A particle in a polyomino of 20 squares

· · · · A · · ·
· · B C D E F G
· · H I · · J K
L M N O · · · P
Q R S T · · · ·

A to T are unit squares. Bound the lowest eigenvalue λ of the continuum −∇² in the lettered region, with ψ = 0 on its walls. Where is the coarse lower bound's slack?

Bounds are rounded outwards (lower ones down, upper ones up). Gaps come from the printed bounds.

Enlarging the region lowers λ, so the enclosing 8×5 box gives λ ≥ π²(1/64 + 1/25) ≥ 0.5489. Rounding it into a disc of the same area 20 also lowers it (Faber–Krahn), so λ ≥ 2.4048²π/20 ≥ 0.9084. Along a wall-to-wall chord of length ℓ, the kinetic energy is at least π²/ℓ² per unit probability. Summed over the axis-parallel chords through a point, 1/ℓ² is 1/36 + 1/16 = 13/144 in B and C; 1/16 + 1/16 = 1/8 in N, O, S and T; 1/36 + 1/9 = 5/36 in G; 1/36 + 1/4 = 5/18 in D and F; 1/16 + 1/4 = 5/16 in H, I, L, M, Q and R; 1/9 + 1/4 = 13/36 in K; and no less in A, E, J and P. So λ ≥ 13π²/144 ≥ 0.8910.

The inscribed 2×4 rectangle BCHINOST gives λ ≤ 5π²/16 ≤ 3.085. A better trial state mixes the normalized ground states of two rectangles, each extended by zero: u₁ on BCHINOST (2×4, level 3.085) and u₂ on LMNOQRST (4×2, level 3.085). Where they overlap, (∫uᵢuⱼ, ∫∇uᵢ·∇uⱼ) is (0.360, 0.445) for u₁u₂. These are rounded to the safe side, and ψ = u₁ + u₂ has ∫ψ² ≥ 2.72 and ∫|∇ψ|² ≤ 7.06, so λ ≤ 2.596.

Hersch's method gives each shared edge its own number p, and adds p∫ψ² over that edge to the energy on one side and −p∫ψ² on the other, which changes nothing in total. Each square then separates into intervals with these Robin coefficients at their ends (∞ at walls), and λ is at least the lowest square's level. The table gives each interval's two coefficients and its ground state, with rounded constants and coordinates measured within the square, and adds up the exact levels, each rounded down.

square | x ends: ground state | y ends: ground state | level ≥
A | (∞, ∞): sin(πx) | (−2.77, ∞): sinh(2.75(1−y)) | 9.869 − 7.548 = 2.321
B | (∞, −0.14): sin(1.48x) | (−0.97, ∞): sin(0.299(1−y)) | 2.179 + 0.089 = 2.268
C | (0.14, 1.91): sin(1.15(1−x) + 0.54) | (−0.66, ∞): sin(0.976(1−y)) | 1.322 + 0.953 = 2.275
D | (−1.91, 2.75): sinh(1.89(1−x) + 0.85) | (∞, 2.77): sin(2.42y) | −3.588 + 5.870 = 2.282
E | (−2.75, 1.52): cosh(2.76(1−x) + 0.62) | (∞, ∞): sin(πy) | −7.598 + 9.869 = 2.271
F | (−1.52, 0.79): cosh(1.56(1−x) + 0.56) | (1.5, ∞): sin(2.17(1−y)) | −2.448 + 4.728 = 2.280
G | (−0.79, ∞): sin(0.777(1−x)) | (−0.37, ∞): sin(1.29(1−y)) | 0.604 + 1.668 = 2.272
H | (∞, 0.2): sin(1.69x) | (−0.8, 0.97): sinh(0.758(1−y) + 1.0) | 2.851 − 0.575 = 2.276
I | (−0.2, ∞): sin(1.43(1−x)) | (−0.25, 0.66): cos(0.464y + 0.49) | 2.050 + 0.215 = 2.265
J | (∞, 0.87): sin(1.98x) | (∞, −1.5): sinh(1.29y) | 3.936 − 1.659 = 2.277
K | (−0.87, ∞): sin(0.616(1−x)) | (2.77, 0.37): sin(1.37y + 0.46) | 0.380 + 1.886 = 2.266
L | (∞, −1.02): sinh(0.245x) | (−0.06, ∞): sin(1.53(1−y)) | −0.061 + 2.345 = 2.284
M | (1.02, −0.87): sinh(0.839x + 1.2) | (0.27, ∞): sin(1.73(1−y)) | −0.704 + 2.978 = 2.274
N | (0.87, 0.44): cos(1.07x − 0.68) | (0.46, 0.8): cos(1.06y − 0.41) | 1.148 + 1.118 = 2.266
O | (−0.44, ∞): sin(1.23(1−x)) | (0.59, 0.25): cos(0.873y − 0.59) | 1.503 + 0.762 = 2.265
P | (∞, ∞): sin(πx) | (∞, −2.77): sinh(2.75y) | 9.869 − 7.548 = 2.321
Q | (∞, −1.1): sinh(0.553x) | (∞, 0.06): sin(1.61y) | −0.307 + 2.585 = 2.278
R | (1.1, −0.3): sin(0.608x + 0.50) | (∞, −0.27): sin(1.38y) | 0.369 + 1.896 = 2.265
S | (0.3, 0.59): cos(0.901x − 0.32) | (∞, −0.46): sin(1.21y) | 0.811 + 1.455 = 2.266
T | (−0.59, ∞): sin(1.06(1−x)) | (∞, −0.59): sin(1.06y) | 1.133 + 1.133 = 2.266

Hence λ ≥ 2.265, set by I, O and R. Subdividing tightens this. Each row below uses the optimal p on its grid for the lower bound, and Rayleigh–Ritz with piecewise biquadratic functions for the upper one. Graded parts grow as 1:3:5:… from both ends.

parts per side | numbers p | functions | lower | upper | gap/upper | time
1 | 25 | 51 | 2.269 | 2.430 | 6.6% | 6 ms
2 equal | 130 | 261 | 2.336 | 2.411 | 3.1% | 20 ms
4 equal | 580 | 1161 | 2.371 | 2.405 | 1.4% | 60 ms
8 equal | 2440 | 4881 | 2.388 | 2.403 | 0.62% | 0.2 s
8 graded | 2440 | 4881 | 2.3934 | 2.4014 | 0.33% | 0.2 s
16 graded | 10000 | 20001 | 2.3989 | 2.4012 | 0.096% | 1.0 s

The certificate's 2.265 closes 91% of the gap between Faber–Krahn's 0.9084 and the upper bound 2.4012.

With undivided squares, the best p makes all 20 levels equal, and their Lagrange multipliers act as probabilities. On the best trial state the 20 inequalities have a total slack of 2.4012 − 2.269 ≈ 0.13. The shares, uncertified, are:

square | multiplier | trial probability | slack
N | 30.4% | 29.8% | 67.4%
O | 12.2% | 13.5% | 1.5%
S | 11.8% | 13.3% | 1.3%
H | 10.4% | 9.5% | 9.7%
M | 9.5% | 9.0% | 9.9%
I | 8.9% | 8.0% | 1.9%
R | 7.6% | 7.4% | 0.6%
T | 3.6% | 4.4% | 0.1%
C | 2.0% | 1.5% | 6.2%
B | 1.3% | 1.3% | 0.1%
L | 1.0% | 1.1% | <0.1%
Q | 1.1% | 1.1% | 0.1%
D | 0.2% | 0.1% | 1.2%
the other seven together | <0.1% | <0.1% | <0.1%